Gap of a valence-bond solid of spin 3

An infinite chain of sites A of spin 3 has H = Σhᵢ, with h = P(4) + 3P(5) + 9P(6) on each bond, where P(J) projects two neighbours on total spin J. Bound the bulk gap Δ.

All bounds are rounded outwards (lower ones down, upper ones up). The percentage width comes from the printed bounds, as do the percentages after “at least”, which are rounded down.

The ground state Ω has n = 3 spin-½ singlets on AA, which caps J at 3, and is unique by the AKLT argument. With x = Sᵢ·Sᵢ₊₁:
AA: J = 0, 1, 2, 3, 4, 5, 6 has x = −12, −11, −9, −6, −2, 3, 9, so h = (x + 12)(x + 11)(x + 9)(x + 6)(5x² − 71x + 333)/1247400

Upper bounds. The single mode ΣuᵢSᵢᶻΩ is orthogonal to Ω. Sᵢᶻ raises a bond's total spin J by at most 1, so the bond costs K|uᵢ − uᵢ₊₁|², with K the product of the top J's probability, the mean squared matrix element and the first penalty. Correlations are ⟨SᵢᶻSⱼᶻ⟩ = (Sᵢ+1)(Sⱼ+1)/3 times −n/(n+2) for each bond between.
bond | J: probability | squared element | K | −n/(n+2)
AA | 0: 1/7, 1: 12/35, 2: 12/35, 3: 6/35 | 3 → 4: 11/7 | 66/245 | −3/5
For uᵢ = (−1)ⁱ a cell has energy 264/245 and squared norm 20, so Δ ≤ 66/1225. Optimizing a plane wave that alters Ω's matrix-product tensors on 1, 2, 3 sites (12, 76, 460 parameters, 4 s) gives Δ ≤ 66/1225, 0.0343, 0.0328 at a phase per cell of π. On 2 sites, waves with Sᶻ = 0, 1, 2 give 0.0343, 0.0343, 0.0980.

On three sites the penalized spins of the two bonds overlap by 6j symbols. The lowest sectors of h₁ + h₂ with several states in which both bonds can be penalized:
sites | total spin | bond spins | overlaps | least nonzero level
AAA | 1 | 4 × 4 | [[3/14]] | 11/14
AAA | 2 | 4,5 × 4,5 | [[1/2,1/7], [1/7,1/42]] | (196E² − 672E + 275)(196E² − 896E + 891) = 0, E = (24 − √301)/14
AAA | 3 | 4,5,6 × 4,5,6 | [[97/154,17√11/154,3√13/154], [17√11/154,3/28,√143/924], [3√13/154,√143/924,1/924]] | 0.2019
AAA | 4 | 4,5,6 × 4,5,6 | [[9/22,13√429/462,√195/66], [13√429/462,23/84,√55/132], [√195/66,√55/132,1/132]] | (4312E³ − 50456E² + 105716E − 4719)(4312E³ − 61656E² + 221244E − 165165) = 0, E = 0.04563
AAA | 5 | 4,5,6 × 4,5,6 | [[−23/154,2√11/11,3√10/22], [2√11/11,1/2,√110/66], [3√10/22,√110/66,1/33]] | (308E² − 3504E + 6591)(308E³ − 4504E² + 15399E − 6006) = 0, E = 0.4466
AAA | 6 | 4,5,6 × 4,5,6 | [[−13/22,1/√22,3√6/11], [1/√22,2/3,2√33/33], [3√6/11,2√33/33,1/11]] | (22E² − 237E + 338)(22E² − 335E + 1050) = 0, E = 1.692
AAA | 7 | 4,5,6 × 4,5,6 | [[3/11,−2√11/11,2√17/11], [−2√11/11,1/2,√187/22], [2√17/11,√187/22,5/22]] | (11E − 101)(11E² − 185E + 582) = 0, E = 4.190
AAA | 8 | 5,6 × 5,6 | [[−1/2,√3/2], [√3/2,1/2]] | 9
Over all sectors, listed or not, the nonzero levels are at least 0.0456 on AAA. As H² ≥ Σ(hᵢ + hᵢ₊₁)² − Σhᵢ², and h² is at most its largest weight times h, H² ≥ γH holds with γ = 0.0456 + 0.0456 − 9, which is not positive.

Lower bounds. Let εₘ be the least nonzero level of m consecutive terms with open ends. Terms more than 1 apart commute, so their products are ≥ 0, and ‖h‖ ≤ 9. Squaring the block and adding its translates, as Knabe did, then gives Δ ≥ (mεₘ − 9)/(m − 1), which no length below makes positive. More flexibly, a semidefinite program makes Σᵢⱼhᵢhⱼ/(m − |i − j|) − γΣhᵢ/m + Y⊗1 − 1⊗Y ≥ 0 on the block, where Y acts on the excited states of m − 1 terms, within each total spin. Over all translates Y cancels and only distant products are missing, so H² ≥ γH and Δ ≥ γ.
m | largest matrix | εₘ ≥ | its total spin | unknowns in Y | γ | seconds
2 | 7 | 0.0456 | 4 | 3 | fails (≈ −1.5) | 0.05
3 | 33 | 0.0419 | 1 | 90 | fails (≈ −0.15) | 0.3
4 | 189 | 0.0399 | 4 | 2893 | 0.0218 | 15

What mattered at m = 4. Each version of that inequality is limited by a worst block state (uncertified), whose products at distance 0, 1, … add up to about the best γ, in units of its energy. With Y = 0 it has 17, 33, 33, 17% of its energy on successive terms, whereas Y forces equal shares.
version | % of its energy in the leading parts of h | products by distance | γ
Y = 0 | P(4): 83, P(5): 16, the rest: 1 | 1.367, −1.918, 0.255, 0.002 | none
no products beyond distance 1 | P(4): 74, P(5): 25, P(6): 1 | 1.576, −2.055 | none
full | P(4): 88, P(5): 12, the rest: <1 | 1.2622, −1.4861, 0.2430, 0.0028 | 0.0218

So 0.0218 ≤ Δ ≤ 0.0328, a width of 34% of the upper bound. The bound from the best explicit u above is too high by at least 64%. The level ε₄ exceeds Δ by at least 21%.